Rotational levels of ¹²¹Sb¹⁶O⁺ up to J = 80

For the ¹Σ⁺ state of ¹²¹Sb¹⁶O⁺, let ρ = r/(1.765 Å) > 0 be the scaled bond length and z = 1 − 1/ρ. At rotational quantum number J, in cm⁻¹,

H_J = 0.3831(−d²/dρ² + J(J + 1)/ρ²) + V, V = 614000z² − 690000z³ − 490000z⁴ − 350000z⁵ + 22000000z⁶.

The constant B = 0.3831 belongs to the reduced mass 14.126 u. V was fitted to B3LYP/def2-TZVPP energies from 1.59 to 2.03 Å (rms error 2 cm⁻¹ about its unrounded minimum) and made to keep a single well outside that range; the rounded numbers define H_J.

Bound the lowest eigenvalue E(J) for J ≤ 80, and the rotational constant B₀ = 0.3831⟨1/ρ²⟩ of the J = 0 state. All claims are about this model, not about experiment.

Bounds, including the coefficients of linear ones, the range of B₀'s percentage change and any figure marked "at least", are rounded outwards (lower ones down, upper ones up). Gaps and percentages come from the printed numbers.

By Sturm's theorem V ≥ 486200z² for all z < 1. The right side is Kratzer's potential, 486200/ρ² − 972400/ρ + 486200. Its 1/ρ² term joins the centrifugal one, leaving a Coulomb problem at any J. With g = 486200/0.3831 = 1269120.33 and n = ½ + √(g + (J + ½)²),

E(J) ≥ 486200·(1 − g/n²).

At J = 0, n = 1127.052522 and E ≥ 431.3; at J = 80, n = 1129.924891 and E ≥ 2897.9. The curve 486000z², also under V and with its own g = 1268598.28, gives a lower bound β on the next level when n is raised by 1.

Trial functions ρ^p exp(−bρ) have rational moments. For J = 0 take p = 1264.84 and b = 1263, so that (2529.68 − k)⟨zᵏ⁺¹⟩ = (3.68 − 2k)⟨zᵏ⟩ + k⟨zᵏ⁻¹⟩ and ⟨z⟩ = 0.00145, ⟨z²⟩ = 0.000396430, ⟨z³⟩ = 1.10×10⁻⁶, ⟨z⁴⟩ = 4.70×10⁻⁷, ⟨z⁵⟩ = 9.40×10⁻¹⁰ and ⟨z⁶⟩ = 9.28×10⁻¹⁰. The kinetic energy is 0.3831·1263²/2528.68 = 241.671 and ⟨V⟩ = 243.408 − 0.760 − 0.230 − 0.0003 + 0.020. The sum ε, rounded up below, is an upper bound, and with the variance σ² Temple's lower bound is ε − σ²/(β − ε).

J | Kratzer's bound | p | b | ε | σ² | β | Temple's bound
0 | 431.3 | 1264.84 | 1263 | 484.11 | 177 | 1291.9 | 483.89
20 | 592.0 | 1262.2 | 1260 | 644.57 | 181 | 1452.2 | 644.34
40 | 1058.0 | 1263.1 | 1260 | 1110.17 | 178 | 1916.9 | 1109.94
60 | 1827.6 | 1260.7 | 1256 | 1879.52 | 179 | 2684.5 | 1879.29
80 | 2897.9 | 1256.95 | 1250 | 2950.29 | 181 | 3752 | 2950.05

At J = 80 the gap between the bounds, relative to the rotational energy 2466, is 2.1% with Kratzer's curve (200 ms) and 0.0097% with Temple's (60 ms, given β). Mixing in the powers ρ^(p−2) to ρ^(p+2) gives [2950.221111, 2950.221185], or 3.0×10⁻⁶% (4 ms, given β, p and b), and with ρ^(p−4) to ρ^(p+4) the gap is 4.1×10⁻⁸% (7 ms). Those nine functions give 484.048442 ≤ E(0) ≤ 484.048443, 644.502660 ≤ E(20) ≤ 644.502661, 1110.104880 ≤ E(40) ≤ 1110.104881, 1879.452426 ≤ E(60) ≤ 1879.452427 and 2950.221174 ≤ E(80) ≤ 2950.221175.

H_J is linear in λ = J(J + 1), so E is a minimum of linear functions and concave in λ. It lies above the chord from λ = 0 to 6480, and below the line given by the J = 0 trial function, whose ⟨1/ρ²⟩ is 2526²/(2529.68·2528.68). For all 81 values of J at once,

484.048 + 0.380582λ ≤ E(J) ≤ 484.11 + 0.382138λ.

At J = 40 (λ = 1640) this reads 1108.20248 ≤ E ≤ 1110.81632. The chord loses 1.9 there, against 52 for Kratzer's curve.

B₀ is the slope at λ = 0, so it lies between the slopes of the chords on either side. The operator is just as well defined for the unphysical λ = ±¼. Thirteen functions give E ≥ 483.952908484 at λ = −¼, E ≤ 484.048442102 at 0 and E ≥ 484.143975687 at ¼, so 0.38213434 ≤ B₀ ≤ 0.38213448. Zero-point motion thus changes the rotational constant of ¹²¹Sb¹⁶O⁺ by −0.2521% to −0.2520%. Dunham's first-order estimate, with ω = 2√(0.3831·614000) and a₁ = −690000/614000 − 2, is B + 3B²(1 + a₁)/ω = 0.38213598, too high by at least 1.5×10⁻⁶.

Concavity also makes the rigid rotor E(0) + B₀λ an upper bound. Its certified excess, beside the usual centrifugal estimate (0.3831²/614000)λ², is:

J | excess | estimate
20 | [0.042203, 0.042265] | 0.0421652
40 | [0.64387, 0.64412] | 0.642900
60 | [3.20769, 3.20822] | 3.20198
80 | [10.0577, 10.0587] | 10.0370

At J = 80 the estimate is too low by at least 0.020.

Gaps and ratios use the printed bounds unless stated. Intermediate decimals and uncertified values are each rounded from full precision.